Bounds from concavity in the Hubbard model on the two-leg ladder at n = 1

Spin-½ electrons move on an infinite one-dimensional lattice with sites A and B in each cell. Each cell's bonds, with the far end's cell offset in brackets, are of two types:
  α (legs): A–A(1), B–B(1), with t = 1
  β (rungs): A–B, with t = 2
Each site has three bonds.

  H = −Σ_bonds t T_ij + Σ_sites (U/2) q_i²,

with T_ij = Σ_σ (c†_iσ c_jσ + h.c.) and q_i = n_i − 1. Here U = 12. There is n = 1 electron per site, and e is the ground-state energy per site. Let x = 2 be the hopping on the β bonds. What do energy bounds at other values of x prove about w = ⟨∂H/∂x⟩ per site, in any ground state at x = 2?

Bounds on e and w are rounded outwards (lower ones down, upper ones up). Gaps come from the printed numbers.

Here w = −0.5⟨T_ij on β bonds⟩, averaged over equivalent terms. The ground state at x = 2 is a trial state at any other x, so e(x) ≤ e(2) + (x − 2)w. A lower bound at a larger x therefore limits w from below, and one at a smaller x from above.

Lower bounds come from Anderson's argument. In a symmetry-averaged state equivalent terms have equal means, so one cell of H has the same mean as any cluster operator h with the same total coefficient for each type of term. That mean is at least the lowest level of h over all particle numbers. All sites are equivalent. The coefficients are optimized on the sites A0 A1 B1 A2, and then on A0 B0 A1 B1 A2 B2 A3 B3, there with T_ij and S_i·S_j allowed on further pairs (S_i the spin at i), in 4 s a point. Sites are named by position, so B1 is site B of cell 1. Upper bounds are from matrix-product states of bond dimension up to 56. The gap between the two is given relative to the energy that the upper bound gains over uncorrelated sites, filled at random so as to minimize just the on-site terms. These have energy 0.

At x = 2, with sites numbered from 1 as listed, the coefficients on four sites round to
  h = −2(T_12 + T_24)/2 − 2 T_23 + 9.8 q_2² + 2.2 q_3².
With 0, 1, 2, … electrons the lowest levels are about 12.00, 1.53, −1.52, −1.626, −1.626, −1.626, −1.52, 1.53, 12.00. The proved minimum gives e ≥ −1.6257/2 ≥ −0.8129.

At x = 4, the coefficients on four sites round to
  h = −2(T_12 + T_24)/2 − 4 T_23 + 8.54 q_2² + 3.46 q_3².
The levels are about 12.00, 1.12, −4.297, −4.320, −4.320, −4.320, −4.297, 1.12, 12.00. The proved minimum gives e ≥ −4.3205/2 ≥ −2.1603.

The table's other lower bounds, including all those on 8 sites, come from separate certificates that are not shown. Unless stated otherwise, what follows uses the better lower bound in each row.
x | lower bound, 4 sites | lower bound, 8 sites | upper bound | gap
0 | −0.2770 | −0.2519 | – | –
0.5 | −0.3074 | −0.2631 | – | –
1 | −0.4143 | −0.3160 | −0.2998 | 5.4%
1.5 | −0.5864 | −0.4494 | – | –
2 | −0.8129 | −0.6705 | −0.6665 | 0.60%
3 | −1.4216 | −1.2784 | – | –
4 | −2.1603 | −2.0212 | −2.0194 | 0.089%
6 | −3.8383 | −3.7168 | – | –
8 | −5.6512 | −5.5482 | – | –

The chords from x = 2 are:
  to 0: w ≤ (−0.6665 + 0.2519)/2 ≤ −0.207
  to 0.5: w ≤ (−0.6665 + 0.2631)/1.5 ≤ −0.268
  to 1: w ≤ (−0.6665 + 0.3160) ≤ −0.350
  to 1.5: w ≤ (−0.6665 + 0.4494)/0.5 ≤ −0.434
  to 3: w ≥ (−1.2784 + 0.6665) ≥ −0.612
  to 4: w ≥ (−2.0212 + 0.6665)/2 ≥ −0.678
  to 6: w ≥ (−3.7168 + 0.6665)/4 ≥ −0.763
  to 8: w ≥ (−5.5482 + 0.6665)/6 ≥ −0.814
So −0.612 ≤ w ≤ −0.434, from x = 3 and 1.5. The trial state has −0.514 (uncertified). With four sites the range is −0.747 to −0.252.

At x = 1 the best chords go to 1.5 and 0.5: w ≥ (−0.4494 + 0.2998)/0.5 ≥ −0.300 and w ≤ (−0.2998 + 0.2631)/0.5 ≤ −0.073, against −0.196 in the trial state.
At x = 4 the best chords go to 6 and 3: w ≥ (−3.7168 + 2.0194)/2 ≥ −0.849 and w ≤ (−2.0194 + 1.2784) ≤ −0.741, against −0.790 in the trial state.
Thus w falls by at least 0.441 from x = 1 to 4. Concavity also fills in the table: e(2.5) is at least the average of −0.6705 and −1.2784, so at least −0.9745, and at most −0.6665 + 0.5 × (−0.434) ≤ −0.8835.